Free energy of a spin-2 Heisenberg cluster of five sites

Quantum spins a, b, c, d, e of size 2 have H = ΣJ S·S′ = a·e + b·e + c·e + d·e − (b·c + b·d + c·d). With ħ and Boltzmann's constant 1, bound F = −T ln Z at T = 4.

Bounds are rounded outwards (lower ones down, upper ones up), and the gaps between them come from the printed numbers.

There are 5⁵ = 3125 states. With X = S(S + 1) = 6, the means mₙ of Hⁿ over them are m₁ = 0, m₂ = ΣJ²XX′/3 = (4×6² + 3×6²)/3 = 84 and, with four triangles, bcd, bce, bde and cde, m₃ = (2/3)ΣΠ(JX) − ΣJ³XX′/6 = (2/3)(−4×216) − 36/6 = −582. Exact integer traces give the next ones as 112632/5, −377862, 53271168/5, −1234920918/5.

Adding angular momenta, e·(a + b + c + d) ≥ −18, −c·(b + d) ≥ −8 and −b·d ≥ −4, so H ≥ −30. Likewise e·(a + b + c + d) ≤ 16 and −(b·c + b·d + c·d) ≤ 9, so H ≤ 25.

Z/3125 is the mean over the spectrum of φ(x) = exp(−(1/4)x), whose derivatives alternate in sign. A Gauss, Radau or Lobatto rule replaces the spectrum by a few weighted nodes with the same first K moments. It fixes none, one or both of those two ends as nodes, and the others are the roots of an orthogonal polynomial. By Hermite's remainder it overestimates Z if it has a node at −30, and otherwise underestimates it.
K = 2: Radau gives (7/82) φ(−30) + (75/82) φ(14/5) ≈ 154.3 + 0.5, so F ≥ −52.358.
   Radau gives (625/709) φ(−84/25) + (84/709) φ(25) ≈ 2.042 + 0.0002, so F ≤ −35.044.
K = 3: Lobatto gives (101/1865) φ(−30) + 0.8895 φ(9/37) + (129/2290) φ(25) ≈ 97.92 + 0.84 + 0.0001, so F ≥ −50.560.
   Gauss, from the roots of 14x² + 97x − 1176, gives 0.323215 φ(−13.2623) + 0.6768 φ(6.334) ≈ 8.901 + 0.139, so F ≤ −40.995.
K = 4: Radau, from the roots of 2365x² + 500x − 154179, gives 0.022702 φ(−30) + 0.4401 φ(−8.181) + 0.5372 φ(7.969) ≈ 41.05 + 3.40 + 0.07, so F ≥ −47.373.
   Radau, from the roots of 5555x² + 64965x − 377658, gives 0.230103 φ(−15.9557) + 0.7510 φ(4.261) + 0.01885 φ(25) ≈ 12.425 + 0.259 + 4×10⁻⁵, so F ≤ −42.350.
K = 5: Lobatto, from the roots of x² + 4.1949x − 66.161, gives 0.01735 φ(−30) + 0.3470 φ(−10.50) + 0.6273 φ(6.303) + 0.008370 φ(25) ≈ 31.37 + 4.79 + 0.13 + 2×10⁻⁵, so F ≥ −46.555.
   Gauss, from the roots of x³ + 15.1162x² − 163.438x − 687.758, gives 0.093695 φ(−21.278) + 0.5149 φ(−3.385) + 0.3914 φ(9.547) ≈ 19.14 + 1.20 + 0.04, so F ≤ −44.246.
K = 6: Radau, from the roots of x³ + 5.49596x² − 165.472x − 60.5978, gives 0.0105502 φ(−30) + 0.166141 φ(−15.7548) + 0.529022 φ(−0.362143) + 0.2943 φ(10.62) ≈ 19.0752 + 8.5316 + 0.5792 + 0.0207, so F ≥ −45.547.
   Radau, from the roots of x³ + 20.2257x² − 103.683x − 1035.13, gives 0.0692903 φ(−22.7824) + 0.4411 φ(−5.582) + 0.4863 φ(8.139) + 0.003321 φ(25) ≈ 20.618 + 1.781 + 0.064 + 6×10⁻⁶, so F ≤ −44.636.

Twenty traces took 6 s. Gaps are relative to −T ln 3125 − F, which is 13.0 at the last row's midpoint, and some odd K are skipped.
K | F ≥ | F ≤ | gap
6 | −45.547 | −44.636 | 7.0%
7 | −45.380 | −45.064 | 2.4%
8 | −45.233 | −45.132 | 0.78%
9 | −45.216 | −45.189 | 0.21%
10 | −45.2036 | −45.1965 | 0.055%
12 | −45.20161 | −45.20127 | 0.0026%
14 | −45.201510 | −45.201497 | 0.00010%
For the lower bound at K = 6, the bond-by-bond floor −36 gives −46.314.

The susceptibility has χT = tr M²e^(−H/T)/Z, with M = ΣSᶻ. The same rules bound that trace, on the spectrum weighted by M², and it is divided by the opposite bound on Z. The mean of M² over all states is ΣX/3 = 10, that of M²H is (2/9)ΣJXX′ = 8, and higher powers of H give 908, −25196/5, 1227172/5, −19763468/5. With K = 12:
T | F ≥ | F ≤ | χT ≥ | χT ≤
16 | −131.755 | −131.754 | 9.682 | 9.683
8 | −70.922 | −70.921 | 9.842 | 9.843
4 | −45.202 | −45.201 | 10.911 | 10.914
2 | −36.04 | −35.99 | 12.23 | 12.62
1 | −32.77 | −32.49 | 10.76 | 17.39